BN¹¹⁺ at a bond length of 0.8: a moment bootstrap for the energy, and which identities to add

An electron moves around two fixed nuclei on the z axis: A, of charge 7, at z = −0.4, and B, of charge 5, at z = 0.4. Its distances are a from A and b from B. E is the ground-state energy. In atomic units, without the constant Coulomb energy between A and B,
  H = −∇²/2 + V, with V = −7/a − 5/b.
A large variational calculation gives E ≈ −30.8357 (computed), and the continuum starts at 0. The task is to prove a lower bound without a basis set.

Use the prolate spheroidal coordinates λ = 5(a + b)/4 and μ = 5(a − b)/4, and let p = λ² − μ², so that λ ≥ 1, −1 ≤ μ ≤ 1 and V = 5μ/p − 30λ/p. The lowest state is unique and has no nodes, so it is a function of λ and μ. With Δ = ∇²,
  |∇λ|² = 25(λ² − 1)/(4p), |∇μ|² = 25(1 − μ²)/(4p), ∇λ·∇μ = 0, Δλ = 25λ/(2p), Δμ = −25μ/(2p).

Let ψ be the lowest state, ⟨X⟩ the mean of X with weight |ψ|², and g = ∇ ln ψ. For any function f, ⟨f(H − E)⟩ = 0, which after integrating by parts reads
  ⟨f|g|²/2 + f(V − E) − Δf/4⟩ = 0.
For any vector field Y, integrating by parts gives
  ⟨Y·g + div Y/2⟩ = 0,
where div(h∇v) = ∇h·∇v + hΔv. Here Y and ∇f must stay bounded near the charges, have no jumps, and grow at most like a power, so that no boundary term is left. The bootstrap keeps a few of these identities, forgets that they come from a wave function, and allows any probability distribution of the configuration and of g that satisfies them. The bound is the lowest energy of any allowed distribution. An identity that this distribution already satisfies can't improve it alone. One that it violates may not either, if other distributions tie with it. To prove a bound, add the identities with multipliers, so that f and Y become sums. Completing the square in g gives
  ⟨f(V − E) − Δf/4 + div Y/2 − |Y|²/(2f)⟩ ≤ 0, provided that f ≥ 0.
So if the function in these brackets is nowhere negative with E₀ in place of E, then (E − E₀)⟨f⟩ ≥ 0, and E ≥ E₀. “Proved” means that this was verified rigorously for all configurations by Bernstein subdivision. Proved bounds are rounded down, and the gaps and their percentages come from the bounds and E as printed. Limits are for ε → 0⁺, and a vanishing probability can still add to a mean that is large there. The distributions are rounded, so they meet even the kept identities only to within about 3% of their terms.

Each round scans a list of 18 simple identities for single additions, taking each f with its matching Y. It also looks for groups, by adding all the identities up to some degree and, if they gain, dropping the least useful in turn. It sets aside additions that gain too little, are numerically doubtful, or would bring more than 6 new identities or 17 in all. Of the rest it keeps the one with the largest estimate of ln(old gap/new gap)/(n + 1), even if another has a better bound. Here n is the number of identities added, and the gap is to the computed E. Any other additions shown are picked afterwards, and only if their bounds are worse and don't nearly tie. The tests on the distributions also come afterwards, and play no part in the choice.

Start with (1) and (2):
  (1) f = 1: ⟨|g|²⟩/2 + 5⟨μ/p⟩ − 30⟨λ/p⟩ − E = 0.
  (2) Y = ∇λ: ⟨∇λ·g⟩ + 25⟨λ/p⟩/4 = 0.
With f = 1 and Y = 5.6∇λ, E ≥ −98 is proved, which leaves a gap of 67 to the computed E.
The allowed distribution with the lowest energy is about this one (computed), which no wave function has:
  probability 1 at λ = 1/ε + 1, μ = 0 (far away, in the midplane), with g = −5.6∇λ
  probability 11ε at λ = 1, μ = ε − 1 (at A), with g = −5.6∇λ

Round 1. Some of the candidate identities, tested on this distribution with E = −98:
  (3) Y = ∇μ: ⟨∇μ·g⟩ − 25⟨μ/p⟩/4 = 0.
    Here the left side is 0 + 34.4 ≈ 34.4.
  (4) Y = μ∇μ: ⟨μ∇μ·g⟩ + 25⟨1/p⟩/8 − 75⟨μ²/p⟩/8 = 0.
    Here the left side is 0 + 17.2 − 51.6 ≈ −34.4.
  (5) f = μ: ⟨μ|g|²⟩/2 + 25⟨μ/p⟩/8 − 30⟨λμ/p⟩ + 5⟨μ²/p⟩ − E⟨μ⟩ = 0.
    Here the left side is 0 − 17 + 165 + 28 + 0 ≈ 176.
  (6) Y = μ∇λ: ⟨μ∇λ·g⟩ + 25⟨λμ/p⟩/4 = 0.
    Here the left side is 0 − 34.4 ≈ −34.4.
Adding identities to those kept so far would give (computed):
  (3): E ≥ −72
  (4): E ≥ −35
  (5) and (6): E ≥ −91
Keep (4). With f = 1 and Y = 3.1∇λ − 2.8μ∇μ, E ≥ −34.8 is proved, which leaves a gap of 4.0.
The allowed distribution with the lowest energy is about this one (computed), which no wave function has:
  probability 1 at λ = 1.174, μ = −0.85 (0.13 from A), with g = −3.1∇λ − 2.38∇μ

Round 2. Some of the candidate identities, tested on this distribution with E = −34.8:
  (3) as above.
    Here the left side is −6.29 + 8.10 ≈ 1.81.
  (5) as above.
    Here the left side is −21.1 − 4.1 + 45.7 + 5.5 − 29.6 ≈ −3.6.
  (7) f = μ²: ⟨μ²|g|²⟩/2 − 25⟨1/p⟩/8 + 75⟨μ²/p⟩/8 − 30⟨λμ²/p⟩ + 5⟨μ³/p⟩ − E⟨μ²⟩ = 0.
    Here the left side is 17.9 − 4.8 + 10.3 − 38.8 − 4.7 + 25.1 ≈ 5.0.
  (8) Y = μ²∇λ: ⟨μ²∇λ·g⟩ + 25⟨λμ²/p⟩/4 = 0.
    Here the left side is −8.07 + 8.08 ≈ 0.01.
  (6) as above.
    Here the left side is 9.50 − 9.51 ≈ −0.01.
Adding identities to those kept so far would give (computed):
  (3): E ≥ −33.3
  (7) and (8): E ≥ −32.3
  (3), (5) and (6): E ≥ −31.7
Keep (3), (5) and (6). Leaving one of them out would give, for example (computed):
  (3) and (5) alone: E ≥ −33.3
  (3) and (6) alone: E ≥ −33.3
With f = 1 − 0.55μ and Y = (2.94 − 1.6μ)∇λ + (1.43 − 2.6μ)∇μ, E ≥ −31.77 is proved, which leaves a gap of 0.93.
The allowed distribution with the lowest energy is about this one (computed), which no wave function has:
  probability 0.78 at λ = 1.185, μ = −0.84 (0.14 from A), with g = −2.93∇λ − 2.47∇μ
  probability 0.22 at λ = 1.185, μ = 0.83 (0.14 from B), with g = −2.97∇λ + 1.34∇μ

Round 3. Some of the candidate identities, tested on this distribution with E = −31.77:
  (9) f = λ: ⟨λ|g|²⟩/2 − 25⟨λ/p⟩/8 − 30⟨λ²/p⟩ + 5⟨λμ/p⟩ − E⟨λ⟩ = 0.
    Here the left side is 26.5 − 5.3 − 60.0 − 4.0 + 37.6 ≈ −5.2.
  (10) Y = λ∇λ: ⟨λ∇λ·g⟩ + 75⟨λ²/p⟩/8 − 25⟨1/p⟩/8 = 0.
    Here the left side is −12.5 + 18.7 − 4.5 ≈ 1.7.
  (7) as above.
    Here the left side is 15.7 − 4.5 + 9.4 − 35.5 − 2.4 + 22.3 ≈ 5.0.
  (8) as above.
    Here the left side is −7.42 + 7.40 ≈ −0.02.
  (11) Y = λ∇μ: ⟨λ∇μ·g⟩ − 25⟨λμ/p⟩/4 = 0.
    Here the left side is −5.06 + 5.06 ≈ 0.00.
Adding identities to those kept so far would give (computed):
  (9) and (10): E ≥ −31.70
  (7) and (8): E ≥ −31.27
  (11): no gain (meaning under about 1% of what is left to gain)
Keep (7) and (8). Leaving one of them out would give, for example (computed):
  (7) alone: E ≥ −31.47
  (8) alone: no gain
With f = 1 − 0.59μ + 0.15μ² and Y = (2.9 − 1.7μ + 0.44μ²)∇λ + (1.62 − 2.683μ)∇μ, E ≥ −31.28 is proved, which leaves a gap of 0.44.
The allowed distribution with the lowest energy is about this one (computed), which no wave function has:
  probability 0.737 at λ = 1.187, μ = −0.69 (0.20 from A), with g = −2.9∇λ − 2.35∇μ
  probability 0.2 at λ = 1.187, μ = −1 (on the axis, 0.075 from A), with g = −2.9∇λ − 2.47∇μ
  probability 0.063 at λ = 1.187, μ = 0.83 (0.14 from B), with g = −2.92∇λ + 0.989∇μ

Round 4. Some of the candidate identities, tested on this distribution with E = −31.28:
  (12) f = λ²: ⟨λ²|g|²⟩/2 + 25⟨1/p⟩/8 − 75⟨λ²/p⟩/8 − 30⟨λ³/p⟩ + 5⟨λ²μ/p⟩ − E⟨λ²⟩ = 0.
    Here the left side is 30.9 + 4.3 − 18.1 − 68.6 − 6.8 + 44.1 ≈ −14.2.
  (9) as above.
    Here the left side is 26.0 − 5.1 − 57.8 − 5.7 + 37.1 ≈ −5.5.
  (10) as above.
    Here the left side is −12.0 + 18.1 − 4.3 ≈ 1.8.
  (11) as above.
    Here the left side is −7.02 + 7.13 ≈ 0.11.
Adding identities to those kept so far would give (computed):
  (9) and (10): E ≥ −31.23
  (10) and (12): E ≥ −31.10
  (11): no gain
Keep (10) and (12). Leaving one of them out would give, for example (computed):
  (12) alone: no gain
With f = 1 − 0.58μ + 0.03λ² + 0.174μ² and Y = (2.636 + 0.41λ − 1.7μ + 0.4μ²)∇λ + (1.66 − 2.762μ)∇μ, E ≥ −31.11 is proved, which leaves a gap of 0.27.
The allowed distribution with the lowest energy is about this one (computed), which no wave function has:
  probability 0.462 at λ = 1.08, μ = −0.7 (0.15 from A), with g = −2.93∇λ − 2.35∇μ
  probability 0.25 at λ = 1.572, μ = −0.63 (0.38 from A), with g = −2.99∇λ − 2.25∇μ
  probability 0.23 at λ = 1.214, μ = −1 (on the axis, 0.086 from A), with g = −2.91∇λ − 2.46∇μ
  probability 0.037 at λ = 2.16, μ = 0.75 (0.56 from B), with g = −3.08∇λ + 0.51∇μ
  probability 0.021 at λ = 1, μ = 0.85 (between A and B, 0.060 from B), with g = −2.85∇λ + 1.04∇μ

Round 5. Some of the candidate identities, tested on this distribution with E = −31.11:
  (13) Y = λμ∇μ: ⟨λμ∇μ·g⟩ + 25⟨λ/p⟩/8 − 75⟨λμ²/p⟩/8 = 0.
    Here the left side is 5.0 + 5.0 − 10.2 ≈ −0.2.
  (9) as above.
    Here the left side is 29.0 − 5.0 − 57.8 − 5.7 + 39.6 ≈ 0.1.
  (14) Y = μ³∇λ: ⟨μ³∇λ·g⟩ + 25⟨λμ³/p⟩/4 = 0.
    Here the left side is 5.46 − 5.22 ≈ 0.24.
  (15) f = μ³: ⟨μ³|g|²⟩/2 − 75⟨μ/p⟩/8 + 75⟨μ³/p⟩/4 − 30⟨λμ³/p⟩ + 5⟨μ⁴/p⟩ − E⟨μ³⟩ = 0.
    Here the left side is −10.3 + 9.1 − 13.1 + 25.1 + 3.6 − 13.1 ≈ 1.3.
Adding identities to those kept so far would give (computed):
  (13): E ≥ −31.093
  (9): E ≥ −31.085
  (14) and (15): E ≥ −30.987
Keep (14) and (15). Leaving one of them out would give, for example (computed):
  (14) alone: no gain
  (15) alone: E ≥ −31.093
With f = 1 − 0.606μ + 0.03λ² + 0.265μ² + 0.14μ³ and Y = (2.577 + 0.43λ − 1.8μ + 0.7μ² + 0.44μ³)∇λ + (1.815 − 2.672μ)∇μ, E ≥ −30.993 is proved, which leaves a gap of 0.16.
The allowed distribution with the lowest energy is about this one (computed), which no wave function has:
  probability 0.393 at λ = 1.15, μ = −0.9 (0.10 from A), with g = −2.91∇λ − 2.49∇μ
  probability 0.23 at λ = 1.31, μ = −0.9 (0.16 from A), with g = −2.93∇λ − 2.47∇μ
  probability 0.2 at λ = 1, μ = −0.42 (between A and B, 0.23 from A), with g = −2.92∇λ − 2.22∇μ
  probability 0.15 at λ = 1.851, μ = −0.42 (0.57 from A), with g = −3.03∇λ − 2.11∇μ
  probability 0.011 at λ = 1, μ = −0.85 (between A and B, 0.060 from A), with g = −2.89∇λ − 2.48∇μ
  probability 0.011 at λ = 2, μ = 0.93 (0.43 from B), with g = −3.03∇λ + 0.75∇μ
  probability 0.005 at λ = 1, μ = 0.9 (between A and B, 0.040 from B), with g = −2.84∇λ + 0.74∇μ

Round 6. Some of the candidate identities, tested on this distribution with E = −30.993:
  (16) f = λμ: ⟨λμ|g|²⟩/2 + 5⟨λμ²/p⟩ − 30⟨λ²μ/p⟩ − E⟨λμ⟩ = 0.
    Here the left side is −20.3 + 5.5 + 44.1 − 26.7 ≈ 2.6.
  (11) as above.
    Here the left side is −7.43 + 7.71 ≈ 0.28.
Adding identities to those kept so far would give (computed):
  (16): E ≥ −30.957
  (11): E ≥ −30.962
Keep (16). With f = 1 − 0.683μ + 0.025λ² + 0.03λμ + 0.23μ² + 0.11μ³ and Y = (2.698 + 0.316λ − 1.85μ + 0.6μ² + 0.3μ³)∇λ + (1.81 − 2.721μ)∇μ, E ≥ −30.962 is proved, which leaves a gap of 0.13.
One more round was tried, but did not end in a better proved bound.

With 13 identities, the gap is 0.19% of the first one, and 0.41% of the binding energy.